Low levels of a Cornell potential with a Gaussian contact term for strangeonium, bounded by tangent power laws

In the continuum in three dimensions, H = −2∇² + V(r), in GeV and GeV⁻¹, for two quarks of mass 0.5, with V(r) = −0.5/r + 0.18r + 0.2e^(−r²). A level (n,ℓ) has n radial nodes and angular momentum ℓ. Bound (0,0), (0,1), (1,0), (1,1), (0,3), (2,0), (0,4), (1,3) and (3,0), with errors relative to each level's kinetic energy.

Bounds are rounded outwards (lower ones down, upper ones up). Errors and gaps come from the printed numbers.

Here V′ = 0.5/r² + 0.18 − 0.4r e^(−r²) is positive, and V″ = 0.4(2r² − 1)e^(−r²) − 1/r³. If V is a convex function of h(r), each tangent c + a h lies below V and bounds every level from below, by min–max. Concavity gives upper bounds. Any contact radius t is valid. The tables round the best t, and give the tangent's a and c, the level in the potential a h, and the bound that results. Errors are measured from the middle of the node count's intervals, in the last table.

For h = r², rV″ − V′ = −1.5/r² − 0.18 + 0.8r³e^(−r²) is negative, so V is concave in h. Then a = 0.25/t³ + 0.09/t − 0.2e^(−t²) and c = 0.03(3t² − 25)/t + 0.2(1 + t²)e^(−t²). The oscillator gives E ≤ c + M√(2a), with M = 4n + 2ℓ + 3. This is best where t³V′ = 0.5t + 0.18t³ − 0.4t⁴e^(−t²) equals M².
level | M | t | a | c | level of a h | upper | error
(0,0) | 3 | 3.4 | 0.03283 | 0.0854 | 0.7687 | 0.855 | 28%
(0,1) | 5 | 5 | 0.02000 | 0.3000 | 1.0000 | 1.301 | 14%
(1,0) | 7 | 6.3 | 0.015286 | 0.4480 | 1.2239 | 1.672 | 27%
(1,1) | 9 | 7.5 | 0.012593 | 0.5750 | 1.4283 | 2.004 | 20%
(0,3) | 9 | 7.5 | 0.012593 | 0.5750 | 1.4283 | 2.004 | 6.8%
(2,0) | 11 | 8.7 | 0.010724 | 0.6968 | 1.6110 | 2.308 | 25%
(0,4) | 11 | 8.7 | 0.010724 | 0.6968 | 1.6110 | 2.308 | 5.3%
(1,3) | 13 | 9.7 | 0.00955227 | 0.7957 | 1.7968 | 2.593 | 13%
(3,0) | 15 | 10.7 | 0.0086153 | 0.8929 | 1.9690 | 2.862 | 24%

For h = −1/r^(3/2), rV″ + 5V′/2 = 0.25/r² + 0.45 + (0.8r³ − 1.4r)e^(−r²) is positive, so V is convex in h. Then a = √t (25 + 9t² − 20t³e^(−t²))/75 and c = (9t² − 5)/(30t) − (4t² − 3)e^(−t²)/15. By scaling, E ≥ c + 2ε(0.5a)⁴, where ε is a node-count bound for −∇² − 1/r^(3/2).
level | ε | t | a | c | level of a h | lower | error
(0,0) | −0.29863 | 2.2 | 1.3226 | 0.5756 | −0.1142 | 0.461 | 76%
(0,1) | −0.0026538 | 4 | 4.5067 | 1.1583 | −0.1368 | 1.021 | 43%
(1,0) | −0.011156 | 3.4 | 3.172 | 0.9710 | −0.1412 | 0.829 | 116%
(1,1) | −0.00043492 | 5 | 7.454 | 1.4667 | −0.1678 | 1.298 | 83%
(0,3) | −0.000032362 | 6.8 | 15.339 | 2.0155 | −0.2239 | 1.791 | 24%
(2,0) | −0.0014003 | 4.3 | 5.292 | 1.251 | −0.137 | 1.11 | 130%
(0,4) | −0.0000080925 | 7.9 | 21.987 | 2.3489 | −0.2364 | 2.112 | 19%
(1,3) | −0.000012278 | 7.6 | 20.027 | 2.2581 | −0.2469 | 2.011 | 54%
(3,0) | −0.00030303 | 5.2 | 8.159 | 1.528 | −0.168 | 1.36 | 136%

For h = r, V″ = 0.4(2r² − 1)e^(−r²) − 1/r³ is negative, so V is concave in h. Then a = 0.5/t² + 0.18 − 0.4t e^(−t²) and c = 0.2(1 + 2t²)e^(−t²) − 1/t. By scaling, E ≤ c + 2ε(0.5a)^(2/3), where ε is a node-count bound for −∇² + r.
level | ε | t | a | c | level of a h | upper | error
(0,0) | 2.3382 | 3.2 | 0.22878 | −0.3123 | 1.1020 | 0.790 | 11%
(0,1) | 3.3613 | 4.8 | 0.20170 | −0.2083 | 1.4565 | 1.249 | 3.3%
(1,0) | 4.088 | 5.9 | 0.19436 | −0.1695 | 1.7282 | 1.559 | 7.6%
(1,1) | 4.8845 | 7.1 | 0.18992 | −0.1408 | 2.0333 | 1.893 | 3.5%
(0,3) | 5.051 | 7.4 | 0.18913075 | −0.13514 | 2.09682 | 1.9617 | 0.72%
(2,0) | 5.5206 | 8.1 | 0.187621 | −0.1235 | 2.2796 | 2.157 | 5.4%
(0,4) | 5.7945 | 8.5 | 0.1869204 | −0.11765 | 2.38670 | 2.2691 | 0.44%
(1,3) | 6.3322 | 9.3 | 0.18578 | −0.1075 | 2.5976 | 2.491 | 1.3%
(3,0) | 6.7868 | 10 | 0.18500 | −0.1000 | 2.7762 | 2.677 | 4.1%

A validated node count gives the true levels. They are shown with the gap between the best bounds above, the uncertified kinetic energy and mean radius, and the local power 1 + rV″/V′ there:
level | E between | envelope gap | ⟨T⟩ | ⟨r⟩ | power
(0,0) | 0.7489 and 0.7490 | 87% | 0.379 | 3.17 | 0.57
(0,1) | 1.2330 and 1.2331 | 47% | 0.490 | 4.79 | 0.78
(1,0) | 1.5143 and 1.5144 | 124% | 0.589 | 5.86 | 0.85
(1,1) | 1.8692 and 1.8693 | 87% | 0.685 | 7.10 | 0.90
(0,3) | 1.95666 and 1.95667 | 24% | 0.701 | 7.38 | 0.90
(2,0) | 2.1151 and 2.1152 | 136% | 0.772 | 8.04 | 0.92
(0,4) | 2.26556 and 2.26557 | 20% | 0.797 | 8.51 | 0.93
(1,3) | 2.4798 and 2.4799 | 55% | 0.869 | 9.30 | 0.94
(3,0) | 2.6383 and 2.6384 | 141% | 0.937 | 9.94 | 0.95

Of the eight steps between these levels in order of energy, the envelopes prove (0,0) < (0,1). Concavity in r² itself (Baumgartner–Grosse–Martin) puts (1,1) below (0,3), in fact by 0.087.

Where the rounded working above lands on a short decimal, the bound is taken one unit further out, to allow for the digits not shown.